Two-electron density-matrix bounds for LiBH with Li–B–H at 120°, (5e, 9o)

The model geometry is linear, with these bond lengths in Å: Li–B 2.07; B–H 1.22. From there the angle Li–B–H is set to 120°. H is the Coulomb Hamiltonian of 5 electrons in the 9 natural orbitals of a ²A′ CASSCF/6-31G solution, with 2 inner orbitals (2 a′) kept full. This finite model is defined by its integrals in double precision, and its lower bounds say nothing about the continuum.

Orbitals (Cs labels; main atomic weights; outer means beyond the valence shells):
1 (a′): σ(B–H); H 1s 51%, B 2p 35%
2 (a′): σ(Li–B); B 2s 52%, B 2p 26%
3 (a′): on B; B 2p 80%, B 2s 8%
4 (a″): B 2pπ
5 (a′): σ*(Li–B); Li 2s 44%, B 2p 22%, non-valence 18%
6 (a′): σ*(B–H); H 1s 45%, B 2p 26%
7 (a′): on Li; Li 2p 59%, B 2p 7%, non-valence 32%
8 (a′): outer
9 (a″): Li 2pπ

The determinant Φ with occupations |221000000⟩ and unpaired spins up lies at −32.5721 hartree. E is H's lowest doublet eigenvalue, in millihartree (mEh) from there, and −E will be called the correlation energy. How closely does each positivity condition bound E, and what does it forbid?

Energy bounds are rounded outwards (lower ones down, upper ones up). The gaps and percentages that follow come from the printed numbers, and are rounded down where marked ≥.

⟨H⟩ is linear in the one- and two-electron density matrices (the moments), so its minimum under conditions that every state obeys is a lower bound, here certified in interval arithmetic. The minimizing moments are called the optimum. With annihilators a, occupations n = a†a and their total N, ⟨B†B⟩ ≥ 0 for any linear combination B of monomials aa (D), a†a† (Q) or a†a (G). For aaa (T1) or a†aa (T2), the three-electron terms cancel in ⟨B†B + BB†⟩ ≥ 0. With S_z = S = 1/2, the sum rules are ⟨X(N↑ − 3)⟩ = ⟨X(N↓ − 2)⟩ = ⟨XS₊⟩ = 0 for X = 1 or a†a. They fix 3 ↑↑, 6 ↑↓ and 1 ↓↓ electron pairs, and 15, 42 and 21 hole pairs. The 2,615 distinct moments fill blocks of these sizes.
operators | A′ | A″
D, Q, ΔS_z = 0 | 53 | 28
D, Q, ΔS_z = ±1 | 22 | 14
G, ΔS_z = 0 | 106 | 56
G, ΔS_z = ±1 | 53 | 28
T1, ΔS_z = ±1/2 | 182 | 142
T1, ΔS_z = ±3/2 | 42 | 42
T2, ΔS_z = ±1/2 | 609 | 444
T2, ΔS_z = ±3/2 | 182 | 142

H couples Φ by V = 67 mEh to a function with occupations |201200000⟩ that lies Δ = 456 above it, so those two alone reach about Δ/2 − √(V² + Δ²/4) = −9.6. Full CI (980 ²A′ functions) gives a state Ψ with the leading weights |221000000⟩ 0.942, |201200000⟩ 0.016, |201020000⟩ 0.0067, |021002000⟩ 0.0065, |210010100⟩ 0.0042, |211000100⟩ 0.0033 and occupations 1.969, 1.930, 0.989, 0.040, 0.028, 0.021, 0.015, 0.006, 0.004. Ψ proves E ≤ −58.773 and is numerically exact, so a lower bound's gap to that is its own slack. Among cheaper upper bounds, CISD (166 functions) gives −56.5, CISDT (518 functions) gives −57.45 and CISDTQ (872 functions) gives −58.755, with excitations counted by orbital occupations.

In the ladder, Pauli caps each spin orbital at one electron. An eigenvalue is the least value of a condition's mean square over B with coefficients of norm 1, and the last column has those below −10⁻⁵ of the next two conditions, at each optimum.
conditions | E ≥ | gap | gap over −E | seconds | eigenvalues
D | −1097 | 1038.227 | 1767% | 5.4 | Q −1.5, G −3.8
D+Pauli | −713 | 654.227 | 1113% | 5.6 | Q −0.95, G −2.3
DQ | −217.6 | 158.827 | 270% | 5.4 | G −0.49, T1 −0.18
DG | −70.08 | 11.307 | 19% | 6.5 | Q −0.023, T1 −0.025
DQG | −67.72 | 8.947 | 15% | 7.8 | T1 −0.0081, T2 −0.016
DQG+T1 | −65.35 | 6.577 | 11% | 11 | T2 −0.0079
DQG+T2 | −58.990 | 0.217 | 0.37% | 85 | T1 −0.00005
DQG+T1+T2 | −58.989 | 0.216 | 0.37% | 91 | –

D alone lets orbital 1 [σ(B–H)] hold 2.38 electrons, and Pauli closes 37% of the D gap.

The D+Pauli optimum violates Q, for example on orbital 1 [σ(B–H)]. For B = a†₁↑a†₁↓, B†B = (1−n₁↑)(1−n₁↓) = 1 − n₁↑ − n₁↓ + n₁↑n₁↓ has the mean 0.011 in Ψ, but −0.881 in that optimum. In all, Q closes 76% of the D+Pauli gap. Imposing this inequality alone gives E ≥ −497, or 44% of the gain from Q.

The DQ optimum violates G, for example on orbitals 1 [σ(B–H)] and 2 [σ(Li–B)]. For B = a†₁↑a₂↓, B†B = (1−n₁↑)n₂↓ = n₂↓ − n₁↑n₂↓ has the mean 0.012 in Ψ, but −0.154 in that optimum. In all, G closes 94% of the DQ gap. Imposing this inequality alone gives E ≥ −212.5, or 3.4% of the gain from G. All of G on these 2 orbitals gives E ≥ −202.3, or 10% of that gain.

The DG optimum violates Q, for example on orbitals 1 [σ(B–H)], 2 [σ(Li–B)] and 4 [B 2pπ]. Take B₁ = a†₄↑a†₄↓, B₂ = a†₂↑a†₂↓ and B₃ = a†₁↑a†₁↓.
rounded mean of | Ψ | DG
B₁†B₁ = (1−n₄↑)(1−n₄↓) = 1 − n₄↑ − n₄↓ + n₄↑n₄↓ | 0.9786 | 0.9447
B₂†B₂ = (1−n₂↑)(1−n₂↓) = 1 − n₂↑ − n₂↓ + n₂↑n₂↓ | 0.0262 | 0.0295
B₃†B₃ = (1−n₁↑)(1−n₁↓) = 1 − n₁↑ − n₁↓ + n₁↑n₁↓ | 0.0109 | 0.0128
B₁†B₂ = a₄↓a₄↑a†₂↑a†₂↓ = a†₂↑a†₂↓a₄↓a₄↑ | −0.1262 | −0.1463
B₁†B₃ = a₄↓a₄↑a†₁↑a†₁↓ = a†₁↑a†₁↓a₄↓a₄↑ | −0.0207 | −0.0704
B₂†B₃ = a₂↓a₂↑a†₁↑a†₁↓ = a†₁↑a†₁↓a₂↓a₂↑ | 0.0042 | −0.0003
For B = B₁ + 4B₂ + 4B₃, the last column gives ⟨B†B⟩ = 0.9447 + 16×0.0295 + 16×0.0128 − 8×0.1463 − 8×0.0704 − 32×0.0003 = −0.1217, against 0.5314 in Ψ. In all, Q closes 21% of the DG gap. Imposing this 3×3 block alone gives E ≥ −70.03, or 2.1% of the gain from Q. All of Q on these 3 orbitals gives E ≥ −70.01, or 3.0% of that gain.

The DQG optimum violates T1, for example on orbitals 1 [σ(B–H)], 2 [σ(Li–B)], 3 [on B] and 6 [σ*(B–H)]. Take B₁ = a₆↑a₂↑a₁↑ and B₂ = a₆↑a₃↑a₁↑ (braces are anticommutators).
rounded mean of | Ψ | DQG
{B₁†, B₁} = n₁↑n₂↑n₆↑ + (1−n₁↑)(1−n₂↑)(1−n₆↑) = 1 − n₁↑ − n₂↑ − n₆↑ + n₁↑n₂↑ + n₁↑n₆↑ + n₂↑n₆↑ | 0.0014 | 0.0020
{B₂†, B₂} = n₁↑n₃↑n₆↑ + (1−n₁↑)(1−n₃↑)(1−n₆↑) | 0.0019 | −0.0001
{B₁†, B₂} = [n₁↑n₆↑ − (1−n₁↑)(1−n₆↑)]a†₂↑a₃↑ = −(1 − n₁↑ − n₆↑)a†₂↑a₃↑ | 0.0003 | 0.0017
The last column's −0.0001 for B₂ is already impossible, and the cross term makes it worse. For B = B₁ − B₂, ⟨B†B + BB†⟩ = 0.0020 − 0.0001 − 2×0.0017 = −0.0015, against 0.0027 in Ψ. In all, T1 closes 26% of the DQG gap. Imposing this 2×2 block alone gains next to nothing. All of T1 on these 4 orbitals gives E ≥ −67.70, or 0.8% of the gain from T1.

The DQG optimum violates T2, for example on orbitals 2 [σ(Li–B)], 3 [on B], 4 [B 2pπ] and 9 [Li 2pπ]. Take B₁ = a†₂↓a₉↑a₄↑ and B₂ = a†₄↓a₄↑a₃↑.
rounded mean of | Ψ | DQG
{B₁†, B₁} = (1−n₂↓)n₄↑n₉↑ + n₂↓(1−n₄↑)(1−n₉↑) = n₂↓ − n₂↓n₄↑ − n₂↓n₉↑ + n₄↑n₉↑ | 0.9597 | 0.9353
{B₂†, B₂} = n₃↑n₄↑(1−n₄↓) + (1−n₃↑)(1−n₄↑)n₄↓ | 0.0018 | 0.0007
{B₁†, B₂} = [n₄↑ + (1−n₄↑)]a†₄↓a†₉↑a₃↑a₂↓ = a†₄↓a†₉↑a₃↑a₂↓ | 0.0329 | 0.0391
In the last column the cross term's size exceeds the Cauchy–Schwarz limit √(0.9353×0.0007) = 0.0256. For B = B₁ − 17B₂, ⟨B†B + BB†⟩ = 0.9353 + 289×0.0007 − 34×0.0391 = −0.1918, against 0.3613 in Ψ. In all, T2 closes 98% of the DQG gap. Imposing this 2×2 block alone gains next to nothing. All of T2 on these 4 orbitals gives E ≥ −67.68, or 0.5% of the gain from T2.

The DQG+T1 optimum violates T2, for example on orbitals 4 [B 2pπ] and 9 [Li 2pπ]. For B = a†₄↓a₉↑a₄↑, {B†, B} = n₄↑(1−n₄↓)n₉↑ + (1−n₄↑)n₄↓(1−n₉↑) = n₄↓ − n₄↑n₄↓ + n₄↑n₉↑ − n₄↓n₉↑ has the mean 0.0002 in Ψ, but −0.0009 in that optimum. In all, T2 closes 97% of the DQG+T1 gap. Imposing this inequality alone gains next to nothing. All of T2 on these 2 orbitals gains next to nothing.

The optima's moments, here and above, are uncertified. In this selection, n with no arrow counts both spins, and S is an orbital's spin.
rounded mean of | Ψ | DQG+T1+T2 | DQG+T1 | DQG | DQ
n₁ | 1.969 | 1.968 | 1.961 | 1.958 | 1.782
n₂ | 1.930 | 1.929 | 1.910 | 1.910 | 1.641
n₃ | 0.989 | 0.988 | 0.978 | 0.976 | 0.732
n₄ | 0.040 | 0.041 | 0.061 | 0.063 | 0.333
n₅ | 0.028 | 0.028 | 0.032 | 0.033 | 0.142
n₆ | 0.021 | 0.021 | 0.024 | 0.027 | 0.111
n₇ | 0.015 | 0.015 | 0.018 | 0.018 | 0.082
n₈ | 0.006 | 0.006 | 0.007 | 0.007 | 0.042
n₉ | 0.004 | 0.004 | 0.008 | 0.008 | 0.135
a†₄↑a†₄↓a₂↓a₂↑ | −0.126 | −0.127 | −0.133 | −0.136 | −0.232
a†₆↑a†₆↓a₁↓a₁↑ | −0.082 | −0.082 | −0.090 | −0.095 | −0.146
a†₅↑a†₅↓a₂↓a₂↑ | −0.081 | −0.081 | −0.089 | −0.091 | −0.156
S₂·S₅ | −0.004 | −0.004 | −0.003 | −0.004 | −0.002

So −58.989 ≤ E ≤ −58.773. CISD provably holds at least 56.5/67.72 ≥ 83.4% of the correlation energy by DQG, and 56.5/58.989 ≥ 95.7% by DQG+T1+T2.